Ising model on the bcc lattice, with J₁, J₂, J₃, Y and h

The infinite bcc lattice consists of the integer points (x, y, z) with all three coordinates even or all odd, with metric R² = x² + y² + z². Each site has a spin σ = ±1, and H = Σ J σᵢσⱼ + Σ Y σᵢσⱼσₖσₗ − Σ h σᵢ, counting each pair once, with couplings labelled by symmetry class. Y acts on every image of the tetrahedron (0,0,0), (2,0,0), (1,−1,1), (1,1,1) (6 per site).

class | R² | example | pairs per site
1 | 3 | (0,0,0) to (1,1,1) | 4
2 | 4 | (0,0,0) to (2,0,0) | 3
3 | 8 | (0,0,0) to (2,2,0) | 6

Bound the ground-state energy per site, E₀, for (J₁, J₂, J₃, Y, h) = (4, 3, −1, −1, 4), (5, 2, −1, 2, 2), (20, 6, 8, −3, 213), (5, −3, 3, −1, 48) and (−10, −4, 5, 3, 18).

With spatial averages M = ⟨σ⟩, C = ⟨σᵢσⱼ⟩ and U = ⟨σᵢσⱼσₖσₗ⟩, the energy per site is E = 4J₁C₁ + 3J₂C₂ + 6J₃C₃ + 6YU − hM. An inequality that holds in every state of a small cluster can be averaged over all the cluster's symmetry images. That makes it a linear constraint on these moments in any configuration, periodic or not. Below, a, b, c, … are the values on a cluster's sites, in order, and brackets give the classes of their pairs. Each step adds a constraint that the last optimum violates, and minimizes E again. The steps were picked from a wider search, with the final certificate known.

For (4, 3, −1, −1, 4), E = −4M + 16C₁ + 9C₂ − 6C₃ − 6U. Term by term, E ≥ −41 at the moments (M, C₁, C₂, C₃, U) = (1, −1, −1, 1, 1).
On the pair a (0,0,0), b (2,0,0) [in class 2], L₁ = ⟨(1−a)(1−b)⟩ = 1 − 2M + C₂ ≥ 0. It was −2 at the last optimum; now linear programming gives E ≥ −37 at (0, −1, −1, 1, 1).
On the triangle a (0,0,0), b (2,0,0), c (1,1,1) [ac, bc in class 1; ab in 2], ⟨(a+b+c)²⟩ = 3 + 4C₁ + 2C₂ ≥ 1, as the sum is odd, so L₂ = 1 + 2C₁ + C₂ ≥ 0. It was −2; now E ≥ −23 at (1, −1, 1, 1, 1).
On (0,0,0), (1,1,1) [in class 1], L₃ = ⟨(1−a)(1−b)⟩ = 1 − 2M + C₁ ≥ 0. It was −2; now E ≥ −65/3 at (1/3, −1/3, −1/3, 1, 1).
On the tetrahedron a (0,0,0), b (2,0,0), c (1,−1,1), d (1,1,1) [ac, ad, bc, bd in 1; ab, cd in 2], ⟨(a+b+c+d−1)²⟩ = 5 − 8M + 8C₁ + 4C₂ ≥ 1, so L₄ = 1 − 2M + 2C₁ + C₂ ≥ 0. It was −2/3; now E ≥ −21 at (0, 0, −1, 1, 1).
The certificate is E + 21 = 6L₂ + 2L₄ + (1 + C₂) + 6(1 − C₃) + 6(1 − U), in which no term is negative. From above, a search of periodic cells suggests σ = −1 only where x + y + z ≡ 0, 1 mod 4 (4-site cell, B32 order). Per cell 8 of 16, 12 of 12 and 0 of 24 pairs are antiparallel, which matches the optimum, so E₀ = −21.
Relative to the ordering energy (a uniformly random configuration’s energy minus this one’s), 21, the gap went 95%, 76%, 9.5%, 3.2%, 0, and dropping one constraint reopens it to 57% (L₂) or 3.2% (L₄). For general couplings the multipliers are (4J₁ − h)/2 on L₂, h/2 on L₄, 3J₂ − 2J₁ on (1 + C₂), −6J₃ on (1 − C₃) and −6Y on (1 − U). Varying h alone, the proof holds for 0 ≤ h ≤ 16.

For (5, 2, −1, 2, 2), E = −2M + 20C₁ + 6C₂ − 6C₃ + 12U. With L₁ to L₄, E ≥ −32 at (0, −1, 1, 1, −1).
On the tetrahedron a (0,0,0), b (2,0,0), c (1,−1,1), d (1,1,1) [ac, ad, bc, bd in 1; ab, cd in 2; abcd in U], ⟨(1−a)(1−b)(1−c)(1−d) + (1+a)(1+b)(1+c)(1+d)⟩ = 2 + 8C₁ + 4C₂ + 2U, so L₅ = 1 + 4C₁ + 2C₂ + U ≥ 0. It was −2; now E ≥ −45/2 at (1/4, −1/2, 1, 1, −1).
On the tetrahedron a (0,0,0), b (2,0,0), c (1,−1,1), d (1,1,1), add these lines, whose means follow the arrows:
  −(ab + cd) → −2C₂
  abcd → U
Over 2⁴ states the least sum is −1, so L₆ = 1 − 2C₂ + U ≥ 0. It was −2; now E ≥ −19 at (1/2, 0, 0, 1, −1).
The certificate is E + 19 = L₁ + 5L₅ + (5/2)L₆ + 6(1 − C₃) + (9/2)(1 + U). Take σ = −1 only where x + y + z ≡ 0 mod 4 (4-site cell, D0₃ order). Per cell 8 of 16, 6 of 12 and 0 of 24 pairs are antiparallel, which matches the optimum, so E₀ = −19.
Relative to the ordering energy, 19, the gap went 68%, 18%, 0, and dropping one constraint reopens it to 47% (L₅) or 18% (L₆). Dropping just L₁ costs nothing. As C₂ = −(1/2)L₆ + (1/2)(1 + U), any configuration within ε of E₀ has −(1/5)ε ≤ C₂ ≤ (1/9)ε.

For (20, 6, 8, −3, 213), E = −213M + 80C₁ + 18C₂ + 48C₃ − 18U. With L₁ to L₆, E ≥ −181 at (1, 1, 1, −1, 1).
On (0,0,0), (2,2,0) [in class 3], L₇ = ⟨(1−a)(1−b)⟩ = 1 − 2M + C₃ ≥ 0. It was −2; now E ≥ −128 at (0, −1, 1, −1, 1).
On the tetrahedron a (0,0,0), b (2,0,0), c (0,2,0), d (0,0,2) [ab, ac, ad in 2; bc, bd, cd in 3], ⟨(b+c+d−a−1)²⟩ = 5 − 4M − 6C₂ + 6C₃ ≥ 1, so L₈ = 2 − 2M − 3C₂ + 3C₃ ≥ 0. It was −4; now E ≥ −626/5 at (2/5, −1/5, 1/5, −1/5, 1).
On the sites of L₆, add:
  −2(a + b + c + d) → −8M
  ac + ad + bc + bd → 4C₁
  ab + cd → 2C₂
  −abcd → −U
Over 2⁴ states the least sum is −3, so L₉ = 3 − 8M + 4C₁ + 2C₂ − U ≥ 0. It was −8/5; now E ≥ −296/3 at (0, −1/3, −1/3, −1, 1).
On the centred tetrahedron a (0,0,0), b (2,2,0), c (1,1,1), d (2,0,2), e (0,2,2) [ac, bc, cd, ce in 1; ab, ad, ae, bd, be, de in 3], ⟨(a+b+c+d+e−2)²⟩ = 9 − 20M + 8C₁ + 12C₃ ≥ 1, so L₁₀ = 2 − 5M + 2C₁ + 3C₃ ≥ 0. It was −5/3; now E ≥ −463/5 at (3/5, 1/5, 7/15, 1/5, −1/15).
The certificate is E + 463/5 = (1/10)L₆ + (93/5)L₇ + 6L₈ + (181/10)L₉ + (19/5)L₁₀. Take σ = −1 only where 2x + z ≡ 0 mod 5 (5-site cell). Per cell 8 of 20, 4 of 15 and 12 of 30 pairs are antiparallel, which matches the optimum, so E₀ = −463/5.
Relative to the ordering energy, 463/5, the gap went 95%, 38%, 35%, 6.6%, 0, and dropping one constraint reopens it to 5.2% (L₇), 10% (L₈), 26% (L₉) or 6.6% (L₁₀). Dropping just L₆ costs nothing. The simpler choice of σ = −1 only where 3x − z ≡ 0 mod 8 (4-site cell) has moments (1/2, 0, 1/3, 1/6, −1/3), so the certificate's nonzero terms are L₇ = 1/6 and L₈ = 1/2, and it lies (93/5)·(1/6) + 6·(1/2) = 61/10 above the lower bound.

For (5, −3, 3, −1, 48), E = −48M + 20C₁ − 9C₂ + 18C₃ − 6U. With L₁ to L₁₀, E ≥ −29 at (0, −1, 1, 1/3, 1).
On (0,0,0), (2,0,0), (0,2,0) [ab, ac in 2; bc in 3], (b+c−a)² ≥ 1 gives L₁₁ = 1 − 2C₂ + C₃ ≥ 0. It was −2/3; now E ≥ −195/7 at (1/7, −3/7, 3/7, −1/7, 1).
On the tetrahedron a (2,0,0), b (0,2,0), c (1,1,1), d (0,0,2) [ac, bc, cd in 1; ab, ad, bd in 3], ⟨(a+b+c+d−1)²⟩ = 5 − 8M + 6C₁ + 6C₃ ≥ 1, so L₁₂ = 2 − 4M + 3C₁ + 3C₃ ≥ 0. It was −2/7; now E ≥ −83/3 at (1/5, −1/3, 7/15, −1/15, 1).
On a (1,1,−1), b (0,0,0), c (2,0,0), d (0,2,0), e (1,1,1), add:
  −2(a + c + d + e) → −8M
  ac + ad + ce + de → 4C₁
  2ae − (bc + bd) → 0, in class 2
  2cd → 2C₃
  −(abce + abde) → −2U
Over 2⁵ states the least sum is −4, so L₁₃ = 2 − 4M + 2C₁ + C₃ − U ≥ 0. It was −8/15; now E ≥ −79/3 at (1/3, −1/3, 5/9, 1/9, 1/9).
The certificate is E + 79/3 = (14/3)L₃ + (11/3)L₈ + L₉ + (2/3)L₁₀ + 5L₁₃. Take σ = −1 only where z ≡ 0 mod 3 (3-site cell, C11b order). Per cell 8 of 12, 2 of 9 and 8 of 18 pairs are antiparallel, which matches the optimum, so E₀ = −79/3.
Relative to the ordering energy, 79/3, the gap went 10%, 5.8%, 5.1%, 0, and dropping one constraint reopens it to 5.6% (L₈), 1.0% (L₉) or 5.1% (L₁₃). Dropping just L₃ or L₁₀ costs nothing. For general couplings the multipliers are (44J₁ − 10J₂ − 4J₃ + 32Y − 4h)/3 on L₃, (2h − 16J₁ − J₂ − 4J₃ − 4Y)/3 on L₈, J₂ + h − 8J₁ − 2J₃ − 2Y on L₉, (8J₁ + 2J₂ + 8J₃ + 8Y − h)/3 on L₁₀ and 8J₁ − J₂ + 2J₃ − 4Y − h on L₁₃. Varying h alone, the proof holds for 47 ≤ h ≤ 50. Above 50 the structure is beaten by σ = +1 everywhere, with moments (1, 1, 1, 1, 1).

For (−10, −4, 5, 3, 18), E = −18M − 40C₁ − 12C₂ + 30C₃ + 18U. With L₁ to L₁₃, E ≥ −84 at (0, 1, −1/3, −1, −1).
On (0,0,0), (2,2,0), (1,1,1) [ac, bc in 1; ab in 3], (a+b−c)² ≥ 1 gives L₁₄ = 1 − 2C₁ + C₃ ≥ 0. It was −2; now E ≥ −142/3 at (1/3, 1/3, 0, −1/3, −1).
On the sites of L₁₃, add:
  −(ac + ad + ce + de) → −4C₁
  −(bc + bd) → −2C₂
  2cd → 2C₃
  abce + abde → 2U
Over 2⁵ states the least sum is −2, so L₁₅ = 1 − 2C₁ − C₂ + C₃ + U ≥ 0. It was −1; now E ≥ −550/17 at (3/17, 4/17, −11/17, −9/17, −11/17).
On a (1,1,−1), b (0,0,0), c (2,0,0), d (0,2,0), e (1,−1,1), f (−1,1,1), g (1,1,1), k (0,0,2), add:
  2(b + g) − 2(a + c + d + e + f + k) → −8M
  −(ac + ad + ce + df + ek + fk) − 2(ab + be + bf + bg + cg + dg + gk) → −20C₁
  2(ae + af + cd + ck + dk + ef) → 12C₃
  abcg + abdg + bceg + bdfg + begk + bfgk → 6U
Over 2⁸ states the least sum is −10, so L₁₆ = 5 − 4M − 10C₁ + 6C₃ + 3U ≥ 0. It was −54/17; now E ≥ −26 at (3/5, 1/5, 1/5, 1/5, −3/5).
On a (1,1,−1), b (0,0,0), c (2,0,0), d (0,2,0), e (2,2,0), f (1,−1,1), g (−1,1,1), k (1,1,1), l (3,1,1), m (1,3,1), o (0,0,2), p (2,0,2), r (0,2,2), s (2,2,2), t (1,1,3), add:
  12k − 2(a + f + g + l + m + t) − 3(b + c + d + e + o + p + r + s) → −24M
  −2(ab + ac + ad + ae + bf + bg + cf + cl + dg + dm + el + em + fo + fp + go + gr + lp + ls + mr + ms + ot + pt + rt + st) − 5(bk + ck + dk + ek + ko + kp + kr + ks) → −88C₁
  −2(ak + fk + gk + kl + km + kt) → −12C₂
  2(af + ag + al + am + be + bp + br + cd + co + cs + do + ds + ep + er + fg + fl + ft + gm + gt + lm + lt + mt + os + pr) → 48C₃
  2(abck + abdk + acek + adek + bcfk + bdgk + bfko + bgko + cekl + cfkp + cklp + dekm + dgkr + dkmr + ekls + ekms + fkop + gkor + klps + kmrs + kopt + kort + kpst + krst) → 48U
Over 2¹⁵ states the least sum is −44, so L₁₇ = 11 − 6M − 22C₁ − 3C₂ + 12C₃ + 12U ≥ 0. It was −12/5; now E ≥ −230/9 at (5/9, 1/3, 11/27, 1/9, −1/27).
On the sites of L₁₆, add:
  2(b + g) − 2(a + c + d + e + f + k) → −8M
  −(ac + ad + ce + df + ek + fk) − 2bg → −8C₁
  −2(ag + bc + bd + bk + eg + fg) → −12C₂
  2(ae + af + cd + ck + dk + ef) → 12C₃
  abcg + abdg + bceg + bdfg + begk + bfgk → 6U
Over 2⁸ states the least sum is −10, so L₁₈ = 5 − 4M − 4C₁ − 6C₂ + 6C₃ + 3U ≥ 0. It was −4/9; now E ≥ −126/5 at (1/5, 1/5, 1/5, −1/3, −1/15).
On a (1,1,−1), b (0,0,0), c (2,0,0), d (0,2,0), e (2,2,0), f (1,−1,1), g (−1,1,1), k (1,1,1), l (0,0,2), m (2,0,2), o (0,2,2), add:
  −2(c + d + e + l + m + o) → −12M
  −2(ab + ae + bf + bg + bk + ck + dk + fm + go + kl) → −20C₁
  −(ce + cm + de + do + lm + lo) − 2(bc + bd + bl) → −12C₂
  4(be + bm + bo) + 2(cd + cl + dl + em + eo + mo) → 24C₃
  abck + abdk + acek + adek + bcfk + bdgk + bfkl + bgkl + cfkm + dgko + fklm + gklo → 12U
Over 2¹¹ states the least sum is −16, so L₁₉ = 4 − 3M − 5C₁ − 3C₂ + 6C₃ + 3U ≥ 0. It was −2/5; now E ≥ −574/23 at (9/23, 7/23, 7/23, −1/23, −1/23).
The certificate is E + 574/23 = (18/23)L₁₅ + (47/23)L₁₆ + (10/23)L₁₇ + (31/23)L₁₈ + (14/23)L₁₉. Take σ = −1 only where 5x − z ≡ 0, 2, 6, 20 mod 24 (12-site cell). Per cell 16 of 48, 12 of 36 and 40 of 72 pairs are antiparallel, and the moments are (1/3, 1/3, 1/3, −1/9, 1/9), so −574/23 ≤ E₀ ≤ −74/3. The gap, (10/23)·(2/3) = 20/69, comes from L₁₇ = 2/3. The search did not close it.
Relative to the ordering energy, 74/3, the gap went 241%, 92%, 31%, 5.4%, 3.6%, 2.2%, 1.2%, and dropping one constraint widens it to 2.1% (L₁₅), 9.5% (L₁₆), 5.4% (L₁₇), 3.6% (L₁₈) or 2.2% (L₁₉). The simpler choice of σ = −1 only at (0,0,0), with periods (2,2,2), (2,−2,2), (−2,2,2) (8-site cell) has moments (3/4, 1/2, 1/2, 1/2, 0), so the certificate's nonzero term is L₁₉ = 3/4, and it lies (14/23)·(3/4) = 21/46 above the lower bound.

The searches whose results were kept took 4 s.